Sum-rule bounds on the frontier π polarizability of chrysene

Chrysene, C₁₈H₁₂, has the SMILES c1ccc2c(c1)ccc1c3ccccc3ccc21, whose order numbers its heavy atoms. It is held planar, with these (y, z) in Å and their images under (y, z) → (−y, −z): C1 (−0.07, 4.67), C2 (1.24, 4.16), C3 (1.46, 2.79), C4 (0.38, 1.87), C5 (−0.95, 2.40), C6 (−1.14, 3.81), C7 (−2.05, 1.51), C8 (−1.87, 0.15), C9 (−0.56, −0.43). Hydrogens lie on the outer bisectors, with C–H = 1.09 Å. Ĥ is the Coulomb Hamiltonian of 8 of its 18 valence π electrons (112 electrons in all are frozen) in 9 orbitals: π₆² π₇² π₈² π₉² of Hartree–Fock (RHF) in 6-31G, and the lowest 5 of the 9 virtual π combinations closest to the STO-3G space. Its rounded integrals define a finite-basis problem, not the continuum one. Energies are in Eh, with totals counted from E(RHF) = −688.416 Eh. The Fock levels are π₆ −0.362 (16% each on C1 and C13), π₇ −0.318 (12% each on C14 and C6), π₈ −0.290 (11% each on C10 and C4), π₉ −0.267 (14% each on C16 and C7), π₁₀ 0.143 (14% each on C16 and C7), π₁₁ 0.171 (12% each on C10 and C4), π₁₂ 0.206, π₁₃ 0.258 and π₁₄ 0.279 (11% each on C11 and C3). Percentages are uncertified weights of orbitals on atoms and, below, of vectors in excitations i → a of the RHF determinant (only the largest are listed).

ψ is the lowest of 2676 ¹Ag states (in C₂h). An excited state n, at ω above it, has strength s = |⟨n|Z|ψ⟩|², where Z sums the electrons' coordinates. Bound α_zz = 2Σs/ω, and likewise α_yy, in atomic units, from the sums m_k = Σsωᵏ, which are expectation values in ψ, and a sharp floor under ω. Bounds are rounded outwards. Widths are taken from the printed bounds; other table entries, intermediate steps and diagnostics use unrounded values.

Z takes ψ into 2616 excited ¹Bu states, as 21% π₈ → π₁₀, 20% π₉ → π₁₁ and 18% π₈ → π₁₁. The lowest (48% π₈ → π₁₀) has ω ≥ Δ = 0.255. Both ψ and Δ come from an untimed diagonalization, and are then verified. The sums are m₀ = 22.7086, m₁ = 7.77077, m₂ = 2.80417 and m₃ = 1.11580. Putting every ω at Δ gives Unsöld's α_zz ≤ 2m₀/Δ = 45.417/0.255 ≈ 179. The mean is a₁ = m₁/m₀ = 0.34219, so by convexity α_zz ≥ 45.417/0.34219 ≈ 132.7. With the variance b₁² = m₂/m₀ − a₁² ≈ 0.00639, the worst case is a 2×2 matrix with elements a₁, b₁ and a* that has one level at Δ. That needs a* = 0.255 + 0.00639/(0.34219 − 0.255) ≈ 0.3283, so α_zz ≤ 45.417/(0.34219 − 0.00639/0.3283) ≈ 140.8. From m₃ the true element is a₂ ≈ 0.7348, and 45.417/(0.34219 − 0.00639/0.7348) ≈ 136.1 is a lower bound again. In general the sums through m_2k fix k Lanczos steps, and α_zz = 2m₀/(a₁ − b₁²/(a₂ − b₂²/…)). As the derivatives of 1/ω alternate in sign, this is too low when cut off after a_k (Gauss), and too high when closed by the a* that puts a pole at Δ (Radau):
k | a_k | b_k | a* | α_zz ≥ | ≤ | width/middle
1 | 0.3422 | 0.07992 | 0.3283 | 132.7 | 140.8 | 5.9%
2 | 0.7348 | 0.2743 | 0.4401 | 136.1 | 137.3 | 0.88%
3 | 0.8406 | 0.3851 | 0.6254 | 136.67 | 136.92 | 0.18%
4 | 1.106 | 0.4553 | 0.6864 | 136.787 | 136.843 | 0.041%
5 | 1.341 | 0.5614 | 0.7368 | 136.809 | 136.825 | 0.012%

The 5 steps take 34 ms. At k = 2, Gauss puts the rounded strengths 21.87 at 0.327 and 0.84 at 0.750, and Radau 4.73 at 0.255, 17.65 at 0.355 and 0.33 at 0.907. The uncertified spectrum's main lines are 2.28 at 0.272 (80% π₉ → π₁₀), 15.6 at 0.321 (34% π₈ → π₁₁) and 1.82 at 0.389 (48% π₉ → π₁₄). Radau's pole at Δ gives 27% of its bound, but the real level only 0.53% of α_zz. The upper side has 41% of the unrounded slack. The oscillator strengths sum to 2m₁ = 15.5, against 8 active electrons, and Kirkwood's continuum formula 4m₀²/8 = 257.8 is no lower bound here: it exceeds the upper one.

Y takes ψ into 2616 excited ¹Bu states, as 18% π₆ → π₁₂, 17% π₇ → π₁₃ and 17% π₉ → π₁₀. The lowest (48% π₈ → π₁₀) has ω ≥ Δ = 0.255. Here m₀ = 11.36, so α_yy ≤ 22.72/0.255 < 89.2, and then:
k | a_k | b_k | a* | α_yy ≥ | ≤ | width/middle
1 | 0.3968 | 0.07900 | 0.2990 | 57.2 | 60.5 | 5.6%
2 | 0.5488 | 0.2353 | 0.4766 | 58.96 | 59.44 | 0.81%
3 | 0.8186 | 0.2968 | 0.5127 | 59.209 | 59.288 | 0.13%

By each table's last row, the difference α_zz − α_yy lies in [77.521, 77.616], and its sign is settled at k = 1. At a frequency ν < 0.255, 2/ω becomes 1/(ω − ν) + 1/(ω + ν). At k = 5, the ν² coefficient of α_zz lies in [1307.9, 1311.2], and α_zz(ν) in:
ν | k = 1 | k = 2 | k = 5
0.076 | [139, 151] | [143.8, 145.7] | [144.827, 144.869]
0.15 | [164, 193] | [172.0, 178.6] | [174.83, 175.20]
0.23 | [242, 522] | [268, 372] | [287, 307]